Weighted Anderson clusters for the spin-(3/2, ½, 3/2, ½) Heisenberg chain with bond pattern J, J, J′, J′

Each cell n ∈ ℤ has spins aₙ, bₙ, cₙ and dₙ of lengths 3/2, ½, 3/2 and ½ (ħ = 1), and

H = Σₙ [aₙ·bₙ + bₙ·cₙ − cₙ·dₙ − dₙ·aₙ₊₁].

Bound the ground-state energy per cell, e, by sharing each coupling among its copies in a finite cluster, equally and then optimally.

Gaps and percentage ranges come from the printed, rounded bounds, and the ranges are rounded outwards (lower ends down, upper ends up).

If the translates of K add up to H, then e is at least K's lowest level. All bounds are verified and rounded outwards. On the consecutive sites c₁, d₁, a₂, b₂, c₂, d₂ (written c₁…d₂), equal shares give

K = a₂·b₂ + b₂·c₂ − (1/2) (c₁·d₁ + c₂·d₂) − d₁·a₂.

The lowest sectors of K begin at −2.904 for total spin 2 (25 multiplets), −3.108 for 3 (20), −3.292 for 4 (12) and −3.46203 for 5 (5). So e ≥ −3.463.

The lowest multiplet has ⟨c₁·d₁⟩ = 0.748 and ⟨c₂·d₂⟩ = 0.728. To first order, moving part of a negative coupling to a copy with a lower mean raises the level. Optimizing and rounding gives

K = a₂·b₂ + b₂·c₂ − c₂·d₂ − d₁·a₂.

The lowest sectors of K begin at −(3 + 3√13)/4 ≈ −3.4542 for total spin 2, −(3 + 3√13)/4 ≈ −3.4542 for 3, −(3 + 3√13)/4 ≈ −3.4542 for 4 and −(3 + 3√13)/4 ≈ −3.4542 for 5. So e ≥ −3.4542. These shares leave c₁ out altogether.

Matrix-product states of bond dimension χ give e ≤ −3.4500 (χ = 2) and −3.4504 (χ = 4 to 48). For 8 of the 18 clusters tried, picked by their results, the table has the lower bound with equal shares, that level's total spin, and the bound with optimized shares. A gap is the distance to −3.4504 as a fraction of |e| ≈ 3.4504.

cluster | spins | states | equal shares | total spin | gap | optimized | gap | time
b₁…b₂ | 5 | 128 | −3.854 | 5/2 | 12% | −3.854 | 12% | 0.02 s
d₁…d₂ | 5 | 128 | −3.4542 | 7/2 | 0.11% | −3.4542 | 0.11% | 0.01 s
a₁…a₂ | 5 | 256 | −3.476 | 9/2 | 0.74% | −3.476 | 0.74% | 0.01 s
c₁…c₂ | 5 | 256 | −3.476 | 9/2 | 0.74% | −3.476 | 0.74% | 0.01 s
c₁…d₂ | 6 | 512 | −3.463 | 5 | 0.37% | −3.4542 | 0.11% | 0.04 s
c₁…a₃ | 7 | 2048 | −3.472 | 13/2 | 0.63% | −3.4542 | 0.11% | 0.08 s
a₁…d₂ | 8 | 4096 | −3.4571 | 6 | 0.19% | −3.4531 | 0.078% | 0.1 s
d₁…d₃ | 9 | 8192 | −3.4524 | 13/2 | 0.058% | −3.4518 | 0.041% | 0.1 s

So −3.4518 ≤ e ≤ −3.4504. The lower bound comes from the row d₁…d₃, whose shares are listed below. The cluster b₁…b₂, which cuts a₁·b₁ on the left and b₂·c₂ on the right, leaves an optimized gap of 0.4036, which is 106 times the 0.0038 of d₁…d₂, which cuts c₁·d₁ on the left and d₂·a₃ on the right.

On d₁…d₃, the rounded shares below, listed from left to right, prove e ≥ −3.4518. At the optimum, some state of the lowest level gives all copies of a term one mean. The means are uncertified.

term | copies' means at equal shares | new shares | common mean at the optimum | trial state
aₙ·bₙ | −0.99, −0.99 | 0.49, 0.51 | −0.993 | −0.994
bₙ·cₙ | −0.99, −0.99 | 0.51, 0.49 | −0.993 | −0.994
cₙ·dₙ | 0.73, 0.74 | −0.64, −0.36 | 0.733 | 0.732
dₙ·aₙ₊₁ | 0.74, 0.73 | −0.36, −0.64 | 0.733 | 0.732

The classical energy is −3, so fluctuations deepen it by 15.0 to 15.1%. Linear spin-wave theory gives −3.4386, above [−3.4518, −3.4504].

With coupling J on cₙ·dₙ and dₙ·aₙ₊₁, the cluster c₁…d₂ has these rounded best shares. The upper bounds use χ ≤ 16.

J | equal-share bound | shares of cₙ·dₙ | e ≥ | e ≤
−0.25 | −2.3630 | 0, −0.25 | −2.35932 | −2.35917
−0.5 | −2.7280 | 0, −0.5 | −2.72205 | −2.72126
−1.5 | −4.200 | 0, −1.5 | −4.1918 | −4.1837
−2 | −4.940 | 0, −2 | −4.933 | −4.919